Partition function of an Ising spin glass on a random graph

Spins σ = ±1 on sites a to k have H = −ΣJσσ′ over 18 bonds.
J = 1: bk, eg, gk
J = −1: bi, cd, fk, ij
J = 2: af, ci, de, ef
J = −2: ae, be, bf, bh, gj, hk, ik
Bound ln Z at kT = 3.

Bounds are rounded outwards (lower ones down, upper ones up), and the gaps between them come from the printed numbers.

As a trial state, keep only the tree af, be, bf, bh, ci, de, eg, gj, hk, ik. Correlations multiply along it, with t₁ = tanh(1/3) = 0.3215 and t₂ = tanh(2/3) = 0.5828, so the other bonds' J⟨σσ⟩ are: ae via fb, −2t₂³; bi via hk, t₂³; bk via h, t₂²; cd via ikhbe, −t₂⁶; ef via b, 2t₂²; fk via bh, t₂³; gk via ebh, −t₁t₂³; ij via khbeg, t₁t₂⁵. Gibbs–Bogoliubov adds (3t₂² − t₁t₂³ + t₁t₂⁵ − t₂⁶)/T to 11 ln 2 + 9 ln cosh(2/3) + ln cosh(1/3), so ln Z ≥ 9.859. Retuning the tree's correlations gives 10.103, with af moving most, to 0.21.

If a random tree contains each bond with probability ρ, then H is the mean of tree models with couplings J/ρ, and convexity bounds ln Z from above. With the two trees
ae, be, bk, cd, de, ef, gk, hk, ij, ik
af, bf, bh, bi, ci, de, ef, eg, fk, gj
equally likely, ln Z ≤ 11 ln 2 + (9/2) ln cosh(4/3) + (11/2) ln cosh(2/3) ≤ 11.949. Weighting all spanning trees by Π|J| makes ρ = |J| times the effective resistance: it runs from about 0.26 on bk to about 0.80 on ci. The unrounded values give 11.852.

Any n sites can hold Σρ ≤ n − 1, and within that limit the best ρ evens out |J|/ρ. Taking the densest part each time, and then contracting it, gives the bonds among a, b, e, f, with Σ|J| = 10 for three tree bonds; then bh, bi, bk, fk, hk, ik, with Σ|J| = 9 for three tree bonds; then the rest, with Σ|J| = 10 for four tree bonds. So ln Z ≤ 11 ln 2 + 3 ln cosh(10/9) + 3 ln cosh(1) + 4 ln cosh(5/6) ≤ 11.742, whatever the signs.

Splitting Z by the relative signs of some spins merges them into one, which feels the sum of their fields. Each line bounds one branch's ln Z with its own best ρ, after any constant ΣJσσ′/T among the merged spins.
e = f: field −4b + 2d + g − k; 2/3 + 10 ln 2 + ln cosh(4/3) + 3 ln cosh(1) + 4 ln cosh(5/6) ≤ 10.8597
e = −f: field −4a + 2d + g + k; −2/3 + 10 ln 2 + ln cosh(4/3) + 3 ln cosh(8/9) + 5 ln cosh(11/15) ≤ 9.2667
e = f = k: field −3b + 2d + 2g − 2h − 2i; 1/3 + 9 ln 2 + 2 ln cosh(7/6) + ln cosh(1) + 4 ln cosh(5/6) ≤ 9.3904
e = f = −k: field −5b + 2d + 2h + 2i; 1 + 9 ln 2 + ln cosh(5/3) + ln cosh(4/3) + ln cosh(1) + 2 ln cosh(5/6) + ln cosh(2/3) + ln cosh(1/3) ≤ 10.2765
e = −f = k: field −4a + b + 2d + 2g − 2h − 2i; −1/3 + 9 ln 2 + ln cosh(4/3) + 3 ln cosh(8/9) + 4 ln cosh(5/6) ≤ 8.9209
e = −f = −k: field −4a − b + 2d + 2h + 2i; −1 + 9 ln 2 + ln cosh(4/3) + 3 ln cosh(8/9) + 2 ln cosh(5/6) + ln cosh(2/3) + ln cosh(1/3) ≤ 7.8899
The table sums Z over these branches and those of further splits, giving each its own retuned tree for the lower bound. The spins are picked greedily for the upper bound, in an untimed search. Gaps are relative to ln Z − 11 ln 2, which by enumeration is 2.767.
spins merged | ln Z ≥ | ln Z ≤ | gap | time
ef | 10.270 | 11.045 | 28% | 0.1 s
efk | 10.312 | 10.843 | 19% | 0.2 s
efkb | 10.344 | 10.649 | 11% | 0.2 s
efkbc | 10.381 | 10.453 | 2.6% | 0.2 s
efkbcj | 10.391 | 10.392 | 0.036% | 0.07 s

Of five rings of 3 bonds, aef is frustrated; of eight rings of 4 bonds, aebf, begk, efkg and gjik are frustrated. Enumeration gives the levels −21 (×4), −19 (×14), −17 (×20), −15 (×18), … and ln Z = 10.392. Bethe's choice ρ = 1 gives 10.289, which the bounds already show to be too low. At other temperatures, without branching, ln Z is bounded as follows.
T | tree ≥ | exact | reweighted ≤
12 | 7.76 | 7.81 | 7.92
6 | 8.19 | 8.35 | 8.77
3/2 | 16.12 | 16.28 | 20.26
3/4 | 29.57 | 29.62 | 39.37